How much frustration a ferromagnet on a bond-depleted body-centred cubic lattice survives, J = (−1, −0.5, J₃, −1)

Spins 1/2 sit on an infinite body-centred cubic lattice with 3/16 of its bonds removed. Its 3D cell has four sites (A1 to A3, B), and B(0,0,1) is B shifted by (0,0,1) cells. Each cell's 13 bonds form four symmetry classes:
class 1, J₁ = −1: A1–B(0,0,1), A2–B, A3–B (making three-arm stars)
class 2, J₂ = −0.5: A1–A2, A1–A2(−1,1,0), A1–A3, A1–A3(0,−1,1), A2–A3(0,−1,0), A2–A3(1,−1,1) (making a connected net)
class 3, J₃ > 0: A1–A1(1,0,0), A2–A2(1,0,0), A3–A3(1,0,0) (making chains)
class 4, J₄ = −1: B–B(1,0,0) (making chains)
H = Σ J Sᵢ·Sⱼ counts each bond once, with ħ = 1. Bound J₃*, the largest J₃ at which the fully polarized state is a ground state.

Bounds are rounded outwards (lower ones down, upper ones up). Gaps and percentages come from the printed bounds.

Let p₁, p₂, p₃, p₄ average the singlet projector Π = 1/4 − S·S by class. A cell's energy exceeds the polarized state's by 3p₁ + 3p₂ − 3J₃p₃ + p₄. Three spins obey aΠ₁₂ + bΠ₂₃ ≥ Π₁₃/(1/a + 1/b) for a, b > 0, like conductances in series. The path A1–B(0,0,1)–B(1,0,1)–A1(1,0,0) spans a class-3 bond. Sharing each ferromagnetic coupling among that path's symmetry copies gives 1/2 to each of its two class-1 bonds and 1/3 to its one class-4 bond. So J₃* ≥ 1/(2 × 2 + 3) = 1/7.

To test a magnon, tilt the spins by small angles proportional to u = 3, 1, 3, 1 on A1, A2, A3, B, changing sign with each step along the first axis. A bond's Π is then proportional to (Δu)², and by class Σ(Δu)² is 2 × 2² = 8, 2 × 2² + 2 × 4² = 40, 2² + 2 × 6² = 76 and 4. So J₃* ≤ (8 + 0.5 × 40 + 4)/76 = 8/19 < 0.422.

Each of these optimized states lies below the polarized one for J₃ over its entry, by interval arithmetic.
state | J₃* ≤
one magnon, with Bloch phases (117°, 39°, −39°) per cell | 0.323
24 unentangled spins, repeated by (3,0,0) (1,−1,2) (0,1,0), with p₃ = 0.09 | 0.357
A search for compact bound states of two, three or four magnons found none that beats one magnon.

Spread the coefficients of 3p₁ + 3p₂ − 3J₃p₃ + p₄ over a cluster to make an operator W, perhaps with added terms whose weights cancel over equivalent places. If W ≥ 0, then summing its symmetry copies shows that no state lies below the polarized one, so J₃* ≥ J₃. Here are five of 38 clusters tried with tuned weights, each the best trade-off of bound and simplicity in its size range, except IV, picked as a weaker contrast:
I, a square with four of its 16 neighbours: A1, A1(1,0,0), B(1,0,1), B(0,0,1), A2(0,1,0), A3(1,−1,1), A2, A3
II, a square with five of its 16 neighbours: A1, A1(1,0,0), B(1,0,1), B(0,0,1), B(−1,0,1), A2(0,1,0), A3(1,−1,1), A2, A3
III, a square with eight of its 16 neighbours: A1, A1(1,0,0), B(1,0,1), B(0,0,1), A1(2,0,0), B(2,0,1), A2(0,1,0), A3(1,−1,1), A2, A3, A2(1,0,1), A3(1,0,1)
IV, B with its five neighbours and seven further sites: B, B(−1,0,0), B(1,0,0), B(−2,0,0), A2, A3, A1(0,0,−1), A1, A3(0,−1,0), A2(−1,1,−1), A2(1,0,0), A3(1,0,0), A1(1,0,−1)
V, a square with ten of its 16 neighbours: A1, A1(1,0,0), B(1,0,1), B(0,0,1), A2(0,1,0), A3(1,−1,1), A2(−1,1,0), A3(0,−1,1), A2, A3, A2(1,0,1), A3(1,0,1), A2(1,0,0), A3(1,0,0)
The table has the best J₃ at which a search by Newton's method certified each, to 0.001, with the number of free weights in brackets.
cluster | sites | equal weights | tuned weights | added pair terms | added four-site terms | gap relative to 0.323 | seconds
I | 8 | 0.253 | 0.253 (3) | 0.253 (4) | none free | 22% | 0.5
II | 9 | 0.211 | 0.253 (4) | 0.253 (6) | none free | 22% | 0.4
III | 12 | 0.135 | 0.253 (8) | 0.253 (16) | not run | 22% | 2
IV | 13 | 0.076 | 0.142 (3) | 0.142 (7) | not run | 56% | 3
V | 14 | 0.159 | 0.253 (9) | 0.300 (25) | not run | 7.1% | 17

At J₃ = 0.25, number the sites of I from 1 to 8 and share out these weights evenly:
Π, class 1, total 3: 1.5 over 1–4; 1.5 over 2–3
Π, class 2, total 3: 1 over 1–7, 1–8; 1 over 2–5, 2–6; 1 over 5–8, 6–7
Π, class 3, total −0.75: −0.75 over 1–2
Π, class 4, total 1: 1 over 3–4
Interval Cholesky factorization proves W ≥ 0.0084 outside the polarized multiplet, where it vanishes, so J₃* ≥ 0.25. The table's 0.253 comes from a separate certificate at that J₃, with equal weights.

The best lower bound is the table's entry for V with added pair terms, whose certificate isn't printed. So 0.300 ≤ J₃* ≤ 0.323. Cluster V closes 87% of the distance from 1/7 to 0.323. No state tried beats the single magnon's 0.323, but the bounds leave room for one.